Thermal correlation of the spin-½ anisotropic XY antiferromagnet in a field on the square lattice with two types of bond at T = 8

The infinite square lattice has sites A and B in each cell (x,y). With a bare letter meaning cell 0, the bonds of type 1 are the translates of A–A(0,1), A–B and B–B(0,1); those of type 2 are the translates of A–B(−1,0). Each site has Pauli matrices X, Y, Z, and H is the sum of 2 XᵢXⱼ + YᵢYⱼ over bonds of type 1, XᵢXⱼ + (1/2) YᵢYⱼ over bonds of type 2 and −Zᵢ over sites. Bound ⟨X₁X₂⟩, where spin 1 is on A and spin 2 is on A(0,1), in any equilibrium state at temperature T = 8 that has all of H's symmetries.

Bounds are rounded outwards (lower ones down, upper ones up), unless marked "about". Gaps come from the printed numbers.

In equilibrium no local operator a can lower the free energy, which gives the energy–entropy balance ⟨a†[H,a]⟩/T ≥ ⟨a†a⟩ ln(⟨a†a⟩/⟨aa†⟩). The right side is convex, and so at least its tangent (1 + t)⟨a†a⟩ − c⟨aa†⟩ whenever c ≥ eᵗ.

Number the nearby sites 3 = A(0,−1), 4 = B, 5 = B(−1,0), 6 = A(0,2), 7 = B(0,1), 8 = B(−1,1). Then [H, X₁] = −2iZ₁Y₂ − 2iZ₁Y₃ − 2iZ₁Y₄ − iZ₁Y₅ − 2iY₁ and [H, Z₁] = −4iY₁X₂ − 4iY₁X₃ + 2iX₁Y₂ + 2iX₁Y₃ − 4iY₁X₄ + 2iX₁Y₄ − 2iY₁X₅ + iX₁Y₅, and so on. Symmetry, with complex conjugation, reduces the averages needed below to m₁ = ⟨X₁X₂⟩, m₂ = ⟨Y₁Y₂⟩, m₃ = ⟨Z₁Z₂⟩, m₄ = ⟨Z₁⟩, m₅ = ⟨Y₁Y₄⟩, m₆ = ⟨Y₁Y₅⟩, m₇ = ⟨Y₂Y₃⟩, m₈ = ⟨Y₂Y₄⟩, m₉ = ⟨Y₂Y₅⟩, m₁₀ = ⟨X₁X₄⟩, m₁₁ = ⟨X₁X₅⟩, m₁₂ = ⟨X₂X₃⟩, m₁₃ = ⟨X₂X₄⟩ and m₁₄ = ⟨X₂X₅⟩. Each inequality is scaled to whole numbers.

For a lower bound:
a = −iY₂ + X₁Z₂ − iY₁ + Z₁X₂ has ⟨a†a⟩ = 4 − 4m₁ + 4m₂ + 4m₃, ⟨aa†⟩ = 4 + 4m₁ + 4m₂ − 4m₃ and ⟨a†[H,a]⟩ = 16 − 32m₁ + 8m₂ + 16m₃ + 16m₄ − 8m₅ − 4m₆ − 8m₇ − 8m₈ − 4m₉ − 16m₁₀ − 8m₁₁ + 16m₁₂ + 16m₁₃ + 8m₁₄, and with t = 2, c = 15/2 gives 40 + 76m₁ + 38m₂ − 80m₃ + 4m₄ − 2m₅ − m₆ − 2m₇ − 2m₈ − m₉ − 4m₁₀ − 2m₁₁ + 4m₁₂ + 4m₁₃ + 2m₁₄ ≥ 0.
a = −iY₂ + X₁Z₂ + iY₁ − Z₁X₂ has ⟨a†a⟩ = 4 − 4m₁ − 4m₂ − 4m₃, ⟨aa†⟩ = 4 + 4m₁ − 4m₂ + 4m₃ and ⟨a†[H,a]⟩ = 16 − 32m₁ − 24m₂ − 16m₃ − 8m₅ − 4m₆ + 8m₇ + 8m₈ + 4m₉ − 16m₁₀ − 8m₁₁ + 16m₁₂ + 16m₁₃ + 8m₁₄, and with t = 2, c = 15/2 gives 40 + 76m₁ − 42m₂ + 80m₃ − 2m₅ − m₆ + 2m₇ + 2m₈ + m₉ − 4m₁₀ − 2m₁₁ + 4m₁₂ + 4m₁₃ + 2m₁₄ ≥ 0.
Added with weights 1, 1, these make 80 + 152m₁ − 4m₂ + 4m₄ − 4m₅ − 2m₆ − 8m₁₀ − 4m₁₁ + 8m₁₂ + 8m₁₃ + 4m₁₄ ≥ 0. As no m exceeds 1 in size, m₁ ≥ −63/76, about −0.829.

For an upper bound:
a = Z₂ + iX₁Y₂ − iY₁X₂ − Z₁ has ⟨a†a⟩ = 4 + 4m₁ + 4m₂ − 4m₃, ⟨aa†⟩ = 4 − 4m₁ − 4m₂ − 4m₃ and ⟨a†[H,a]⟩ = −24 − 40m₁ − 32m₂ + 24m₃ − 8m₅ − 4m₆ − 8m₇ − 8m₈ − 4m₉ − 16m₁₀ − 8m₁₁ − 16m₁₂ − 16m₁₃ − 8m₁₄, and with t = 1/2, c = 5/3 gives −14 − 106m₁ − 100m₂ + 14m₃ − 6m₅ − 3m₆ − 6m₇ − 6m₈ − 3m₉ − 12m₁₀ − 6m₁₁ − 12m₁₂ − 12m₁₃ − 6m₁₄ ≥ 0.
a = Z₂ + iX₁Y₂ + iY₁X₂ + Z₁ has ⟨a†a⟩ = 4 + 4m₁ − 4m₂ + 4m₃, ⟨aa†⟩ = 4 − 4m₁ + 4m₂ + 4m₃ and ⟨a†[H,a]⟩ = −8 − 24m₁ − 8m₃ + 16m₄ − 8m₅ − 4m₆ + 8m₇ + 8m₈ + 4m₉ − 16m₁₀ − 8m₁₁ − 16m₁₂ − 16m₁₃ − 8m₁₄, and with t = 1, c = 11/4 gives 4 − 44m₁ + 38m₂ + 4m₃ + 4m₄ − 2m₅ − m₆ + 2m₇ + 2m₈ + m₉ − 4m₁₀ − 2m₁₁ − 4m₁₂ − 4m₁₃ − 2m₁₄ ≥ 0.
a = −iY₂ − X₁Z₂ + iY₁ + Z₁X₂ has ⟨a†a⟩ = 4 + 4m₁ − 4m₂ + 4m₃, ⟨aa†⟩ = 4 − 4m₁ − 4m₂ − 4m₃ and ⟨a†[H,a]⟩ = −16 − 32m₁ + 8m₂ − 16m₃ + 16m₄ − 8m₅ − 4m₆ + 8m₇ + 8m₈ + 4m₉ − 16m₁₀ − 8m₁₁ − 16m₁₂ − 16m₁₃ − 8m₁₄, and with t = 1, c = 11/4 gives 2 − 46m₁ − 4m₂ − 42m₃ + 4m₄ − 2m₅ − m₆ + 2m₇ + 2m₈ + m₉ − 4m₁₀ − 2m₁₁ − 4m₁₂ − 4m₁₃ − 2m₁₄ ≥ 0.
The positive operator (1 + X₂X₄)(1 + X₁X₄) gives 1 + m₁ + m₁₀ + m₁₃ ≥ 0.
The positive operator (1 + X₂X₃)(1 − X₁X₃) gives 1 − 2m₁ + m₁₂ ≥ 0.
Added with weights 7, 19, 4, 173, 173, these make 332 − 1935m₁ + 6m₂ + 6m₃ + 92m₄ − 88m₅ − 44m₆ + 4m₇ + 4m₈ + 2m₉ − 3m₁₀ − 88m₁₁ − 3m₁₂ − 3m₁₃ − 88m₁₄ ≥ 0. As no m exceeds 1 in size, m₁ ≤ 763/1935, about 0.394.

Imposing this for every a on k connected sites, at 12 equally spaced t up to ±1.1, with stationarity and positive density matrices on k + 1 sites, is a semidefinite program. Gaps are relative to the size of the last interval's midpoint, −0.331.
k | shapes of k sites | unknown averages | m₁ ≥ | m₁ ≤ | gap | time
1 | 1 | 10 | −1.000 | 0.778 | 537% | 0.08 s
2 | 3 | 48 | −0.717 | 0.021 | 223% | 0.4 s
3 | 4 | 415 | −0.583 | −0.079 | 152% | 11 s

At k = 3, the range is [−0.980, 0.980] without the balance inequalities, [−0.973, −0.026] with only the negative t, [−0.584, −0.073] with only the positive t, and [−0.675, −0.077] with four t up to ±0.9. Leaving out stationarity gives [−0.587, −0.075]. At other temperatures, with the t spaced to suit, it is [−0.076, −0.051] at T = 32, [−0.195, −0.078] at T = 16, [−0.970, 0.005] at T = 4 and [−0.977, 0.112] at T = 2.